Weighted clusters for the spin-1 bilinear-biquadratic model on the staggered dimer square lattice, J = (1, 0.6, 0.3), b = 0.8

Spins 1 sit on the infinite staggered dimer square lattice. Its 2D cell has two sites (A1, A2), and A2(−1,1) is A2 shifted by (−1,1) cells. Each cell's four bonds form three symmetry classes:
class 1, J₁ = 1: A1–A2 (making dimers)
class 2, J₂ = 0.6: A1–A2(−1,1) (making dimers)
class 3, J₃ = 0.3: A1–A2(−1,0), A1–A2(0,1) (making chains)
H = Σ J [Sᵢ·Sⱼ + b (Sᵢ·Sⱼ)²] counts each bond once, with b = 0.8 and ħ = 1. Bound the ground-state energy per site, e.

Bounds are rounded outwards (lower ones down, upper ones up). Unless stated otherwise, gaps and percentages come from the printed numbers.

Let c₁, c₂, c₃ be the means of ⟨S·S⟩ over each class and q₁, q₂, q₃ those of ⟨(S·S)²⟩ over each class. Then e = 0.5 c₁ + 0.3 c₂ + 0.3 c₃ + 0.4 q₁ + 0.24 q₂ + 0.24 q₃. One bond has S·S = −2, −1, 1 at total spin 0, 1, 2, with levels 1.2, −0.2, 1.8 in class 1; 0.72, −0.12, 1.08 in class 2; 0.36, −0.06, 0.54 in class 3. Term by term, e ≥ −(1/2) × 0.2 − (1/2) × 0.12 − 0.06 = −0.2200.

Any state bounds e from above. These repeat a unit along the given cell vectors, perhaps with commuting or disjoint gates on top, so that interval arithmetic can evaluate them on the infinite lattice.
optimized unit | repeated by | e ≤
two unentangled spins | (1,0) (0,1) | 0.66 + 10⁻⁶
one 10-site cluster | (2,−3) (1,1) | 0.3939
one 10-site cluster joined by three 3-site gates | (2,−3) (1,1) | 0.3676

For Anderson's cluster bound, spread one cell's total couplings, 1 for c₁, 0.6 for c₂, 0.6 for c₃, 0.8 for q₁, 0.48 for q₂ and 0.48 for q₃, over the matching terms in a cluster, to make an operator W. Averaged over its symmetry copies, ⟨W⟩ = 2e in the ground state, so e ≥ λ/2 for its lowest eigenvalue λ. The weights can be tuned, and other terms added with weights that cancel over equivalent places, since neither changes that average. These are five of 28 clusters tried with tuned weights, each the best trade-off of bound and simplicity in its size range, except IV, picked as a weaker contrast:
I, A1 with its four neighbours: A1, A2(−1,1), A2, A2(−1,0), A2(0,1)
II, a square with two of its eight neighbours: A1, A2, A1(1,0), A2(0,1), A1(0,1), A2(1,0)
III, a square with four of its eight neighbours: A1, A2, A1(1,0), A2(0,1), A1(0,1), A2(1,0), A1(1,−1), A2(−1,1)
IV, a class-1 bond with two of its six neighbours and four further sites: A1, A2, A1(1,−1), A2(−1,1), A1(−1,0), A1(0,1), A2(1,0), A2(0,−1)
V, a square with six of its eight neighbours: A1, A2, A1(1,0), A2(0,1), A1(0,1), A2(1,0), A1(1,−1), A2(−1,1), A1(0,−1), A2(−1,0)

The table has certified lower bounds on e, with the number of free weights in brackets. The gap is from a row's best bound to the best trial state's energy, relative to 0.8057, that state's depth below the infinite-temperature energy 88/75.
cluster | sites | bonds by class | equal weights | tuned weights | added pair terms | added four-site terms | gap | seconds
I | 5 | 1+1+2 | 0.1092 | none free | 0.1150 (2) | none free | 31% | 0.1
II | 6 | 3+1+2 | 0.1823 | 0.1966 (2) | 0.2265 (4) | none free | 18% | 0.2
III | 8 | 3+3+4 | 0.2027 | 0.2345 (6) | 0.2410 (12) | 0.2442 (30) | 15% | 1
IV | 8 | 1+2+4 | 0.0611 | none free | none free | none free | 38% | <0.1
V | 10 | 3+4+6 | 0.2029 | 0.2478 (10) | 0.2529 (22) | not run | 14% | 24
On V, tuned weights close 27% of the gap from 0.2029 and added pair terms 3.1%. The 6 sites of II beat the 8 of IV by 0.1654.

Number the sites of V from 1 to 10. Each row's terms share its weight evenly.
for | terms | equal weight | mean in a ground state of that W | tuned weight
c₁ | 1–2 | 1/3 | −0.954 | 0.551
c₁ | 3–6, 4–5 | 2/3 | −0.945 | 0.449
c₂ | 1–8, 2–7 | 0.3 | −0.766 | 0.379
c₂ | 3–4 | 0.15 | −0.706 | 0.2141
c₂ | 9–10 | 0.15 | −0.980 | 0.0069
c₃ | 1–4, 2–3 | 0.2 | −0.159 | 0.4101
c₃ | 1–10, 2–9 | 0.2 | −0.268 | 0.1634
c₃ | 5–8, 6–7 | 0.2 | −0.532 | 0.0265
q₁ | 1–2 | 4/15 | 1.065 | 0.438
q₁ | 3–6, 4–5 | 8/15 | 1.065 | 0.362
q₂ | 1–8, 2–7 | 0.24 | 1.176 | 0.3076
q₂ | 3–4 | 0.12 | 1.186 | 0.17
q₂ | 9–10 | 0.12 | 1.024 | 0.0024
q₃ | 1–4, 2–3 | 0.16 | 1.337 | 0.3238
q₃ | 1–10, 2–9 | 0.16 | 1.345 | 0.1258
q₃ | 5–8, 6–7 | 0.16 | 1.247 | 0.0304
Equal weights let c₃ be −0.532 on 5–8 but −0.159 on the equivalent 1–4. Tuning gives these two terms the weights 0.013 and 0.21, and both means become −0.316 in a mixture of the tuned W's lowest states. For total Sᶻ = 0, 1, 2, 3, 4, W's lowest levels are 0.4956, 0.4956, 0.4957, 0.4957, 0.4957, and no other sector goes below the least of them. With these rounded weights, interval Cholesky factorization proves W ≥ 0.4955, so e ≥ 0.2477. The table's 0.2478 comes from a separate certificate, with the weights tuned to seven decimals.

That optimum still tells apart operators that the lattice makes equivalent. Added terms equalize the sets (a), (b) and (c) in turn, each the best of up to four tried, using nine of the twelve further free weights.
set | added terms | mean just before its turn | weight
(a) | S·S on 1–3, 2–4 | 0.170 | 0.065
(a) | S·S on 1–5, 2–6 | 0.122 | −0.028
(a) | S·S on 1–9, 2–10 | 0.162 | −0.012
(a) | S·S on 3–7, 4–8 | 0.122 | −0.008
(a) | S·S on 7–9, 8–10 | −0.055 | −0.017
(b) | S·S on 1–7, 2–8 | −0.407 | −0.059
(b) | S·S on 3–5, 4–6 | −0.324 | 0.059
(c) | (S·S)² on 1–3, 2–4 | 1.321 | 0.045
(c) | (S·S)² on 1–5, 2–6 | 1.302 | −0.004
(c) | (S·S)² on 1–9, 2–10 | 1.324 | −0.009
(c) | (S·S)² on 3–7, 4–8 | 1.293 | −0.01
(c) | (S·S)² on 7–9, 8–10 | 1.148 | −0.022
The 16 earlier weights are now 0.494, 0.506, 0.363, 0.228, 0.009, 0.416, 0.167, 0.017, 0.405, 0.395, 0.314, 0.158, 0.008, 0.317, 0.136, 0.027. With this rounding, W ≥ 0.5019, so e ≥ 0.2509, a gain of 0.0032. With unrounded weights, the three steps bring 25.3%, 34.2% and 40.5% of the gain. The table's 0.2529 comes from a separate certificate, with all 22 free weights tuned to seven decimals.

The best lower bound is the table's entry for V with added pair terms, whose certificate isn't printed. So 0.2529 ≤ e ≤ 0.3676, which is 0.2924 to 0.4071 below the unentangled state's 0.66. Diagonalizing 12 sites with periods (2,0) (0,3) gives an uncertified 0.2965.
uncertified mean | optimum of cluster V | best trial state | difference × coefficient in e
c₁ | −0.9137 | −0.9472 | −0.0168
c₂ | −0.8207 | −0.7050 | 0.0347
c₃ | −0.3296 | −0.2452 | 0.0253
q₁ | 1.1197 | 1.1602 | 0.0162
q₂ | 1.1747 | 1.3307 | 0.0374
q₃ | 1.3544 | 1.4285 | 0.0178
The last column adds up to 0.1146, which differs from cluster V's gap of 0.1147 owing to rounding.

Retuning cluster III, without added terms, at other values of b gives these bounds, beside some of its uncertified means:
b | e ≥ | q₁ | q₂ | q₃
0.2 | −0.9304 | 2.46 | 2.17 | 2.16
0.4 | −0.4404 | 2.20 | 2.07 | 2.11
0.6 | −0.0512 | 1.37 | 1.43 | 1.60
1 | 0.4863 | 1.05 | 1.09 | 1.23
1.2 | 0.7265 | 1.03 | 1.06 | 1.18
1.6 | 1.1930 | 1.01 | 1.03 | 1.13
Used as a trial state at another b, the original ground state has energy e + (0.5 q₁ + 0.3 q₂ + 0.3 q₃)(b − 0.8), which can't be below that row's bound. Since e ≤ 0.3676, b = 0.4 gives 0.5 q₁ + 0.3 q₂ + 0.3 q₃ ≤ (−0.4404 − 0.3676)/(−0.4) ≤ 2.020.